Proving Temple's hypothesis for ¹Σg⁺ and ³Σu⁺ in two electrons on four charges 1/3 (line, R = 5 bohr)

Two electrons move in the continuum around fixed point charges: X(1), X(2), X(3) and X(4) lie on a line in that order, with spacing R, where R = 5. In atomic units Ĥ = h₁ + h₂ + 1/r₁₂, with h = −∇²/2 − (1/3)/r_X(1) − (1/3)/r_X(2) − (1/3)/r_X(3) − (1/3)/r_X(4). Energies omit the Coulomb energy among the centres, 3·(1/9)/5 + 2·(1/9)/10 + (1/9)/15 ≈ 0.096. The point group is D∞h, of whose rotations about the z axis only multiples of 45° are used to sort the states. In each of the sectors ¹Σg⁺ (totally symmetric) and ³Σu⁺ (transforming like z), the levels are E₀ ≤ E₁ ≤ …, with each multiplet counted once. How much repulsion must a bound on E₁ keep for Temple's inequality to bound E₀?

Bounds are rounded outwards (lower ones and ρ down, upper ones up). Gaps and widths come from the printed numbers, and the gaps are rounded up.

For a normalized ψ of K symmetrized correlated Gaussians, λ = ⟨Ĥ⟩ is an upper bound and r = (Ĥ − λ)ψ is the residual. If λ < ρ ≤ E₁, then (Ĥ − E₀)(Ĥ − ρ) ≥ 0, which gives Temple's E₀ ≥ λ − ‖r‖²/(ρ − λ). Even with half its kinetic energy, h is certified to stay above −0.3. So with T the electrons' kinetic energy and any s > 0, Ĥ + c ≥ (T + s)/2 for c = 0.6 + s/2. Dividing the product by Ĥ + c discounts the residual's short wavelengths, and gives the weighted bound E₀ ≥ λ − μ(ρ + c)/(ρ − λ) for a certified μ ≥ 2⟨r|(T + s)⁻¹|r⟩. Both norms are rounded up far enough to cover the rounding of λ.

The states of h below −0.044 are counted by the eigenvalues above 1 of its Birman–Schwinger kernel. Expanding that in 1540 Sturmians, with a bound on the rest, shows that eigenvalue number 28 is at most 0.984, so there are only 27: 5×σg + 4×σu + 3×πu + 2×πg + 2×δg + δu + φu. Gaussian orbitals |i⟩ approximate those, and πu + σu + σg + πg more allow for correlation. Bounds on their residuals prove h ≥ Σ eᵢ|i⟩⟨i| − 0.044(1 − P), where P projects on all 33. These are the main ones used below, with their radius about the centre of charge, their mean inverse distance from each kind of centre (which shows where they sit) and their e:

orbital | √⟨r²⟩ | ⟨1/r_X(1)⟩ | ⟨1/r_X(2)⟩ | e
1σg | 4.58 | 0.16 | 0.31 | −0.2295
1σu | 6.58 | 0.21 | 0.23 | −0.1900
2σg | 8.12 | 0.22 | 0.17 | −0.1452
2σu | 9.4 | 0.16 | 0.20 | −0.1032
3σg | 10 | 0.10 | 0.13 | −0.0959
3σu | 13 | 0.12 | 0.09 | −0.0708
4σg | 16 | 0.09 | 0.09 | −0.0667
4σu | 18 | 0.07 | 0.09 | −0.0536

Without repulsion a configuration has its bare energy, the sum of its e. A state with an electron outside P is only known to lie above −0.2295 − 0.044 = −0.2735, a ceiling on every bound from these orbitals. Bazley's projection restores part of the repulsion: by Cauchy–Schwarz, 1/r₁₂ is at least the operator that is (Q r₁₂ Q)⁻¹ on a set Q of configurations and 0 elsewhere, so that replacement lowers every level. A bound is set either by an eigenvalue of the matrix inside Q or by something left outside. Q starts from the lowest two configurations. Each later step adds the lowest one outside if that holds the bound down, and otherwise the one that gains most at that step. The first few give a certificate: with their bare energies D on a diagonal and a rounded matrix M ≥ Q r₁₂ Q, completing squares in D + M⁻¹ − x leaves as many negative ones as there are eigenvalues below x. That is done with the exact M⁻¹ and shown rounded, without terms under 0.0005, and rounding M and x can leave it a little below the table's row for the same configurations. The conclusions use each table's last row, and not these short certificates. Each table also shows how far below λ the two bounds on E₀ fall with that ρ, rounded up.

¹Σg⁺ has 6·7/2 (σg⊗σg) + 5·6/2 (σu⊗σu) + 4·5/2 (πu⊗πu) + 3·4/2 (πg⊗πg) + 2·3/2 (δg⊗δg) + 1·2/2 (δu⊗δu) + 1·2/2 (φu⊗φu) = 57 configurations. With K = 256 (41 s), λ = −0.31287206, ‖r‖² = 0.000128, s = 0.1, c = 0.65 and μ = 1.29×10⁻⁷.

added to Q | its bare energy | ρ set by | ρ | ρ − λ | Temple gap | weighted gap
nothing |  | (1σu)² | −0.380 | −0.06712794 | no bound | no bound
(1σg)² | −0.2295 − 0.2295 = −0.4590 | 1σg 2σg | −0.375 | −0.06212794 | no bound | no bound
(1σu)² | −0.1900 − 0.1900 = −0.3800 | 1σg 3σg | −0.326 | −0.01312794 | no bound | no bound
1σg 2σg | −0.2295 − 0.1452 = −0.3747 | Q's matrix | −0.314 | −0.00112794 | no bound | no bound
1σg 3σg | −0.2295 − 0.0959 = −0.3254 | 1σg 4σg | −0.297 | 0.01587206 | 0.00807 | 0.00000287
1σg 4σg | −0.2295 − 0.0667 = −0.2962 | 1σu 2σu | −0.294 | 0.01887206 | 0.00679 | 0.00000244
1σu 2σu | −0.1900 − 0.1032 = −0.2932 | (2σg)² | −0.291 | 0.02187206 | 0.00586 | 0.00000212
all 57 |  | ceiling | −0.274 | 0.03887206 | 0.00330 | 0.00000125

In this order it takes four configurations to lift ρ above λ. For the first four, with x = −0.245:

rows of M | rows of M⁻¹, to four decimals | diagonal of D + M⁻¹ − x
5.85  −1.63  1.62  −0.87 | 0.1893  0.0296  −0.0280  0.0160 | −0.0247
−1.63  8.25  −2.46  −0.29 | 0.0296  0.1380  0.0357  0.0071 | 0.0030
1.62  −2.46  8.21  −0.24 | −0.0280  0.0357  0.1381  0.0018 | 0.0084
−0.87  −0.29  −0.24  10.41 | 0.0160  0.0071  0.0018  0.0976 | 0.0172

The quadratic form is about −0.0247(v₁ − 1.200v₂ + 1.136v₃ − 0.649v₄)² + 0.0402(v₃ + 0.051v₂ − 0.406v₄)² + 0.0384(v₂ + 0.708v₄)² + 0.0017v₄². Outside Q nothing is below 1σg 4σg at −0.2962, so E₁ ≥ −0.2962.

³Σu⁺ has 6·5 (σg⊗σu) + 4·3 (πu⊗πg) + 2·1 (δg⊗δu) = 44 configurations. With K = 256 (45 s), λ = −0.31013739, ‖r‖² = 9.41×10⁻⁵, s = 0.1, c = 0.65 and μ = 1.10×10⁻⁷.

added to Q | its bare energy | ρ set by | ρ | ρ − λ | Temple gap | weighted gap
nothing |  | 1σu 2σg | −0.336 | −0.02586261 | no bound | no bound
1σg 1σu | −0.2295 − 0.1900 = −0.4195 | 1σg 2σu | −0.333 | −0.02286261 | no bound | no bound
1σu 2σg | −0.1900 − 0.1452 = −0.3352 | Q's matrix | −0.311 | −0.00086261 | no bound | no bound
1σg 2σu | −0.2295 − 0.1032 = −0.3327 | 1σg 3σu | −0.301 | 0.00913739 | 0.0103 | 0.00000421
1σg 3σu | −0.2295 − 0.0708 = −0.3003 | 1σu 3σg | −0.286 | 0.02413739 | 0.00390 | 0.00000166
1σu 3σg | −0.1900 − 0.0959 = −0.2859 | 1σg 4σu | −0.284 | 0.02613739 | 0.00361 | 0.00000155
1σg 4σu | −0.2295 − 0.0536 = −0.2831 | ceiling | −0.274 | 0.03613739 | 0.00261 | 0.00000115

In this order it takes three configurations to lift ρ above λ. For the first three, with x = −0.235:

rows of M | rows of M⁻¹, to four decimals | diagonal of D + M⁻¹ − x
8.92  −2.50  1.49 | 0.1215  0.0246  −0.0148 | −0.0630
−2.50  11.36  −1.61 | 0.0246  0.0952  0.0122 | −0.0050
1.49  −1.61  9.55 | −0.0148  0.0122  0.1091 | 0.0114

The quadratic form is about −0.0630(v₁ − 0.391v₂ + 0.235v₃)² + 0.0149(v₃ + 0.432v₂)² + 0.0018v₂². Outside Q nothing is below 1σg 3σu at −0.3003, so E₁ ≥ −0.3003.

Below, E₀ is enclosed by λ and the smallest gap. Separate Ritz calculations bound E₁ from above. The width of E₀'s enclosure is given relative to the ionization energy (the ion's ground energy, from a separate trial function, less this level's upper bound: −0.229 + 0.312 = 0.083 for ¹Σg⁺, −0.229 + 0.310 = 0.081 for ³Σu⁺).

sector | leading configurations of E₀ → E₁ (uncertified) | E₀ | width | E₁ | E₁ − E₀
¹Σg⁺ | (1σg)² (46%) → not identified | [−0.31287331, −0.31287206] | 0.0015% | [−0.274, −0.250] | [0.038, 0.063]
³Σu⁺ | 1σg 1σu (81%) → not identified | [−0.31013854, −0.31013739] | 0.0014% | [−0.274, −0.240] | [0.036, 0.071]

The lowest triplet is ³Σu⁺, as the same methods give at least −0.2735 in every other sector.